Positive operators on three qubits: is AB + BA ≥ 0?

X, Y, Z are Pauli matrices, and a string is a product of them. Show that A and B are nonnegative, and decide whether AB + BA ≥ 0, as it would be for numbers.
  (a) A = 6 − Z₁X₂ − X₁X₃ − 3Z₁Z₃; B = 6 + 3Z₁X₂ − 3X₂X₃
  (b) A = 9 − 3Z₁X₂ − 4X₁X₃ + 3Z₁Z₃; B = 7 + 3Z₁X₂ + 4X₂X₃
  (c) A = 9 + 2Z₁X₂ + 4X₁X₃ + 4Z₁Z₃; B = 3 + Z₁X₂ + 2X₂X₃
  (d) A = 8 − Z₁X₂ − 2X₁X₃ − 4Z₁Z₃; B = 5 + Z₁X₂ + 4X₂X₃

Bounds are rounded outwards (lower ones down, upper ones up).

(a) A sum Σ aP of mutually anticommuting strings squares to Σ a², so it is at least −√(Σ a²). Splitting the terms into such groups,
  −Z₁X₂ − X₁X₃ ≥ −√(1 + 1) = −√2
  −3Z₁Z₃ ≥ −3
and A ≥ 3 − √2 ≥ 1.58. Likewise
  3Z₁X₂ − 3X₂X₃ ≥ −6 (term by term)
and B ≥ 0. If A and B commuted, that would settle it. But AB − BA = 6iY₁X₂X₃ + 18iZ₁X₂Y₃.

Anticommuting pairs drop out of the symmetric product: AB + BA = 66 + 6Z₁X₃ + 24Z₁X₂ + 6X₁X₂ − 12X₁X₃ − 18X₂Z₃ − 36Z₁Z₃ − 36X₂X₃. The question is whether M = AB + BA = 66 + 6H is nonnegative, where H = Z₁X₃ + 4Z₁X₂ + X₁X₂ − 2X₁X₃ − 3X₂Z₃ − 6Z₁Z₃ − 6X₂X₃.

Take these blocks side by side (unnormalized, with Z = 1 on ↑):
  5|↑↑⟩ − 3|↑↓⟩ + |↓↓⟩ on sites 1 and 3, with ⟨X₁⟩ = −6/35, ⟨Z₁⟩ = 33/35, ⟨X₃⟩ = ⟨Z₁X₃⟩ = −6/7, ⟨Z₃⟩ = 3/7, ⟨X₁X₃⟩ = 2/7, ⟨Z₁Z₃⟩ = 17/35
  |↑⟩ − |↓⟩ on site 2, with ⟨X₂⟩ = −1
A term's mean is the product of its parts' means in the blocks. This gives ⟨H⟩ = −6/7 + 4·(33/35)·(−1) + (−6/35)·(−1) − 2·(2/7) − 3·(−1)·(3/7) − 6·(17/35) − 6·(−1)·(−6/7) = −59/5 = −11.8. Then ⟨M⟩ = 66 + 6·(−11.8) = −4.8, so the inequality is false. M's least eigenvalue (uncertified) is about −5.152.

(b) Grouping the terms,
  −3Z₁X₂ − 4X₁X₃ ≥ −√(9 + 16) = −5
  3Z₁Z₃ ≥ −3
and A ≥ 1. Likewise
  3Z₁X₂ + 4X₂X₃ ≥ −7 (term by term)
and B ≥ 0. But AB − BA = 24iY₁X₂X₃ + 24iZ₁X₂Y₃.

Now AB + BA = 108 − 24Z₁X₃ + 12Z₁X₂ − 32X₁X₂ − 56X₁X₃ + 18X₂Z₃ + 42Z₁Z₃ + 72X₂X₃. The question is whether M = AB + BA = 108 + 2H is nonnegative, where H = −12Z₁X₃ + 6Z₁X₂ − 16X₁X₂ − 28X₁X₃ + 9X₂Z₃ + 21Z₁Z₃ + 36X₂X₃.

Take these blocks side by side:
  4|↑↑⟩ + 6|↑↓⟩ + 3|↓↑⟩ + |↓↓⟩ on sites 1 and 3, with ⟨X₁⟩ = 18/31, ⟨Z₁⟩ = ⟨Z₁X₃⟩ = 21/31, ⟨X₃⟩ = 27/31, ⟨Z₃⟩ = −6/31, ⟨X₁X₃⟩ = 22/31, ⟨Z₁Z₃⟩ = −14/31
  |↑⟩ − |↓⟩ on site 2, with ⟨X₂⟩ = −1
This gives ⟨H⟩ = −12·(21/31) + 6·(21/31)·(−1) − 16·(18/31)·(−1) − 28·(22/31) + 9·(−1)·(−6/31) + 21·(−14/31) + 36·(−1)·(27/31) = −1918/31 ≤ −61.8709. Then ⟨M⟩ = 108 + 2·(−1918/31) = −488/31 ≤ −15.7419, so the inequality is false. M's least eigenvalue is about −15.967.

(c) Grouping the terms,
  2Z₁X₂ + 4X₁X₃ ≥ −√(4 + 16) = −2√5
  4Z₁Z₃ ≥ −4
and A ≥ 5 − 2√5 ≥ 0.52. Likewise
  Z₁X₂ + 2X₂X₃ ≥ −3 (term by term)
and B ≥ 0. But AB − BA = −8iY₁X₂X₃ + 16iZ₁X₂Y₃.

Now AB + BA = 58 + 8Z₁X₃ + 30Z₁X₂ + 16X₁X₂ + 24X₁X₃ + 8X₂Z₃ + 24Z₁Z₃ + 36X₂X₃. The question is whether M = AB + BA = 58 + 2H is nonnegative, where H = 4Z₁X₃ + 15Z₁X₂ + 8X₁X₂ + 12X₁X₃ + 4X₂Z₃ + 12Z₁Z₃ + 18X₂X₃.

Take the state:
  3|↑↑↑⟩ + 7|↑↑↓⟩ − 3|↑↓↑⟩ − 6|↑↓↓⟩ − 3|↓↑↑⟩ + |↓↓↑⟩ + |↓↓↓⟩ on sites 1, 2 and 3, with ⟨X₁X₂⟩ = 1/3, ⟨X₁X₃⟩ = −10/19, ⟨Z₁X₂⟩ = −16/19, ⟨Z₁X₃⟩ = 2/3, ⟨Z₁Z₃⟩ = −2/3, ⟨X₂X₃⟩ = −14/19, ⟨X₂Z₃⟩ = 10/19
This gives ⟨H⟩ = 4·(2/3) + 15·(−16/19) + 8·(1/3) + 12·(−10/19) + 4·(10/19) + 12·(−2/3) + 18·(−14/19) = −1868/57 ≤ −32.7719. Then ⟨M⟩ = 58 + 2·(−1868/57) = −430/57 ≤ −7.5438, so the inequality is false. M's least eigenvalue is about −7.643.

(d) Grouping the terms,
  −Z₁X₂ − 2X₁X₃ ≥ −√(1 + 4) = −√5
  −4Z₁Z₃ ≥ −4
and A ≥ 4 − √5 ≥ 1.76. Likewise
  Z₁X₂ + 4X₂X₃ ≥ −5 (term by term)
and B ≥ 0. But AB − BA = 4iY₁X₂X₃ − 32iZ₁X₂Y₃.

Now AB + BA = 78 − 8Z₁X₃ + 6Z₁X₂ − 16X₁X₂ − 20X₁X₃ − 8X₂Z₃ − 40Z₁Z₃ + 64X₂X₃. The question is whether M = AB + BA = 78 + 2H is nonnegative, where H = −4Z₁X₃ + 3Z₁X₂ − 8X₁X₂ − 10X₁X₃ − 4X₂Z₃ − 20Z₁Z₃ + 32X₂X₃.

Take these blocks side by side:
  7|↑↑⟩ + 4|↑↓⟩ + |↓↑⟩ + 3|↓↓⟩ on sites 1 and 3, with ⟨X₁⟩ = 38/75, ⟨Z₁⟩ = 11/15, ⟨X₃⟩ = 62/75, ⟨Z₃⟩ = 1/3, ⟨X₁X₃⟩ = ⟨Z₁X₃⟩ = 2/3, ⟨Z₁Z₃⟩ = 41/75
  |↑⟩ − |↓⟩ on site 2, with ⟨X₂⟩ = −1
This gives ⟨H⟩ = −4·(2/3) + 3·(11/15)·(−1) − 8·(38/75)·(−1) − 10·(2/3) − 4·(−1)·(1/3) − 20·(41/75) + 32·(−1)·(62/75) = −653/15 ≤ −43.5333. Then ⟨M⟩ = 78 + 2·(−653/15) = −136/15 ≤ −9.0666, so the inequality is false. M's least eigenvalue is about −9.162.